Weighted cluster bounds for the Kondo lattice model on a chain with four-rings and three sites per cell at n = 1/2

Spin-½ electrons move on an infinite one-dimensional lattice with sites A, B and C in each cell. Each site i also has a localized spin ½, labelled i′. Each cell's bonds, with the far end's cell offset in brackets, are of four types:
  α: A–C
  β: B–C
  γ: A–B(1), B–A(1)
  δ: B–B(1)
Coordination numbers are 3 for A, 5 for B, and 2 for C.

  H = −Σ_bonds t T_ij + Σ_sites J_K S_i·S_i′,

with T_ij = Σ_σ (c†_iσ c_jσ + h.c.), n_i = n_i↑ + n_i↓ and S_i the spin at i. Here t = 1 and J_K = 0.5. There are n = 1/2 electrons per site, or 3/2 per cell, and e is the ground-state energy per site. How well do clusters of 2 to 5 sites, and stars, bound e from below?

Bounds are rounded outwards (lower ones down, upper ones up), and levels are rounded down unless marked “about”. Unless stated otherwise, gaps and percentages come from the printed numbers.

Single bonds. Sharing each site's terms equally among its bonds writes H − μ Σ n_i, with μ = −3.5, as a sum of two-site operators h.
  α, 1 per cell (1 = A, 2 = C): h = −T_12 + (1/6) S_1·S_1′ + 0.25 S_2·S_2′ + (7/6) n_1 + 1.75 n_2. With N = 0 to 4 electrons the lowest levels are 0, 0.3142, 0.8253, 3.2042 and 35/6.
  β, 1 per cell (1 = B, 2 = C): h = −T_12 + 0.1 S_1·S_1′ + 0.25 S_2·S_2′ + 0.7 n_1 + 1.75 n_2. The levels are 0, 0.0229, 0.1868, 2.4044 and 4.9.
  γ, 2 per cell (1 = A, 2 = B): h = −T_12 + (1/6) S_1·S_1′ + 0.1 S_2·S_2′ + (7/6) n_1 + 0.7 n_2. The levels are 0, −0.1581, −0.1904, 1.6913 and 56/15.
  δ, 1 per cell (1 = B, 2 = B): h = −T_12 + 0.1(S_1·S_1′ + S_2·S_2′) + 0.7(n_1 + n_2). The levels are 0, 0.675 − 0.05√421 ≥ −0.3510, −0.6020, 2.075 − 0.05√421 ≥ 1.0490 and 2.8.
A cell has ⟨Σ n_i⟩ = 1.5, so e ≥ [0 + 0 + 2 × (−0.1904) − 0.602 − 3.5 × 1.5]/3 = −2.0776.

Stars. Give each site its own terms, with μ = −1, and half of each of its bonds. Its neighbours then enter through a single orbital 2, with hopping ½√(Σt²).
  A: Σt² = 3 × 1², so h = −√0.75 T_12 + 0.5 S_1·S_1′ + n_1, with lowest levels 0, 0.3125 − 0.0625√217 ≥ −0.6082, −1.0101, 1.3125 − 0.0625√313 ≥ 0.2067 and 2 for N = 0 to 4.
  B: Σt² = 5 × 1², so h = −√1.25 T_12 + 0.5 S_1·S_1′ + n_1, with lowest levels 0, 0.3125 − 0.0625√345 ≥ −0.8484, −1.4584, 0 and 2 for N = 0 to 4.
  C: Σt² = 2 × 1², so h = −√0.5 T_12 + 0.5 S_1·S_1′ + n_1, with lowest levels 0, 0.3125 − 0.1875√17 ≥ −0.4606, −0.7427, 1.3125 − 0.0625√249 ≥ 0.3262 and 2 for N = 0 to 4.
So e ≥ [−1.0101 − 1.4584 − 0.7427 − 1 × 1.5]/3 = −1.5704.

Upper bounds come from trial states. Uncorrelated sites, filled at random so as to minimize just the on-site terms, have energy −0.1875. A Fermi sea among frozen local spins (a net spin of 0.18 per site) gives e ≤ −1.1564. Matrix-product states of bond dimension 16, 40 and 100 give e ≤ −1.1185, −1.1577 and −1.1679, the last with Sᶻ = 1 per cell. A gap is the distance from a lower bound to −1.1679, relative to the energy −0.1875 + 1.1679 = 0.9804 gained over the uncorrelated sites.

Anderson's clusters. Averaging a ground state over the lattice's symmetries keeps its energy and gives equivalent terms equal means. So if a cluster operator h has the same total coefficient, for each type of term, as one cell of H − μ Σ n_i, then 3e − 1.5μ = ⟨h⟩, which is at least the lowest level λ of h over all sectors of particle number and Sᶻ. Each bound has its own best μ, and a cluster's means refer to a mixture of the lowest states of h with the right density. Several clusters (I, II, …) may share h, and then their λ add. In equal sharing, each of them counts once for every symmetric copy that it has per cell. The table gives the lower bound on e when each total is shared equally, and when the shares are optimized. Sites are named by position, so B1 is site B of cell 1.
row | sites | shape | bonds | largest sector | equal weights | optimized | gap | seconds
(a) | A0 B0 C0; A0 B0 B1 | path; path | 1α 1β; 1γ 1δ | 56 | −1.9995 | −1.8646 | 71% | 0.3
(b) | A0 B0 C0 B1 | 4-ring | 1α 1β 1γ 1δ | 346 | −1.7587 | −1.7144 | 56% | 0.4
(c) | B0 A1 B1 C1 B2 | three 4-rings | 1α 1β 2γ 2δ | 2252 | −1.4442 | −1.4398 | 28% | 2

Number the sites as listed, from 1. Row (a) has bonds α 13, β 23 in I and γ 13, δ 23 in II. Its optimized weights, at μ = −2.92, round to
  h on I = −T_13 − T_23 + 0.07 S_1·S_1′ + 0.02 S_2·S_2′ + 0.5 S_3·S_3′ + 0.73 n_1 + 0.51 n_2 + 2.92 n_3.
  h on II = −2 T_13 − T_23 + 0.43 S_1·S_1′ + 0.48 S_3·S_3′ + 2.19 n_1 + 0.47 n_2 + 1.94 n_3.
With 0, 1, 2, … electrons the lowest levels are about 0.00, −0.142, −0.139, 0.46, 1.13, 4.42, 8.32 on I; 0.00, −0.70, −1.073, −0.25, 0.78, 4.77, 9.20 on II. The proved minima give e ≥ [−0.1423 − 1.0730 − 2.92 × 1.5]/3 = −1.8651. A separate certificate, not shown, has less rounded coefficients, and its own minima over all particle numbers give −1.8646.

Row (b) has bonds α 13, β 23, γ 14, δ 24. Its optimized weights, at μ = −1, round to
  h = −T_13 − T_23 − 2 T_14 − T_24 + 0.5 S_1·S_1′ + 0.06 S_2·S_2′ + 0.44 S_4·S_4′ + 0.5 S_3·S_3′ + n_1 − 0.05 n_2 + 1.05 n_4 + n_3.
The levels are about 0.00, −1.97, −3.643, −3.646, −3.43, −2.52, −1.08, 2.26, 6.00. The proved minimum gives e ≥ [−3.6461 − 1 × 1.5]/3 ≥ −1.7154. A separate certificate with less rounded coefficients gives −1.7144.

Row (c) has bonds α 24, β 34, γ 12 25, δ 13 35. In its certificate, at μ = −0.73, h is the sum over rows of the coefficient times the average of the operators.
operators | equal share | mean at equal shares (uncertified) | optimized coefficient, rounded
S_i·S_i′ on B, total 0.5:
  S_1·S_1′, S_5·S_5′ | 2/3 | −0.03 | 0.28
  S_3·S_3′ | 1/3 | −0.07 | 0.22
n_i on B, total 0.73:
  n_1, n_5 | 2/3 | 0.39 | 0.3
  n_3 | 1/3 | 0.55 | 0.43
The terms that leave no choice add −T_24 − T_34 − 2(T_12 + T_25)/2 − (T_13 + T_35)/2 + 0.5 S_2·S_2′ + 0.5 S_4·S_4′ + 0.73 n_2 + 0.73 n_4.
The levels are about 0.00, −1.75, −3.224, −3.225, −3.14, −2.93, −2.68, −1.93, −0.93, 1.55, 4.38. The proved minimum gives e ≥ [−3.2252 − 0.73 × 1.5]/3 ≥ −1.4401. A separate certificate with less rounded coefficients gives −1.4398. Equal weights let ⟨n_3⟩ exceed ⟨n_1⟩ by 0.16, and the optimum brings both to about 0.43.

Reweighting (c) gains 0.0044, or 1.6% of its gap at equal weights. By the unrounded bounds of separate runs, reweighting only n_i gives 96% of that gain and only S_i·S_i′ gives 10%.

The gap 0.2719 of (c) splits among the terms of H by the difference of their uncertified means:
term | coefficient per site | mean in the bound | in the best trial state | part of the gap
T_ij on α bonds | −1/3 | 0.7776 | 0.8580 | −0.027
T_ij on β bonds | −1/3 | 0.8719 | 0.6213 | 0.084
T_ij on γ bonds | −2/3 | 0.9949 | 0.6164 | 0.252
T_ij on δ bonds | −1/3 | 0.5749 | 0.6545 | −0.027
S_i·S_i′ on A | 1/6 | −0.0446 | −0.1640 | −0.020
S_i·S_i′ on B | 1/6 | −0.0547 | −0.0274 | 0.005
S_i·S_i′ on C | 1/6 | −0.1111 | −0.0831 | 0.005

Result: −1.4398 ≤ e ≤ −1.1679, a gap of 28%. The lower bound comes from the separate certificate for row (c). The best mean-field energy found, −1.1564, is too high by 0.0115 to 0.2834.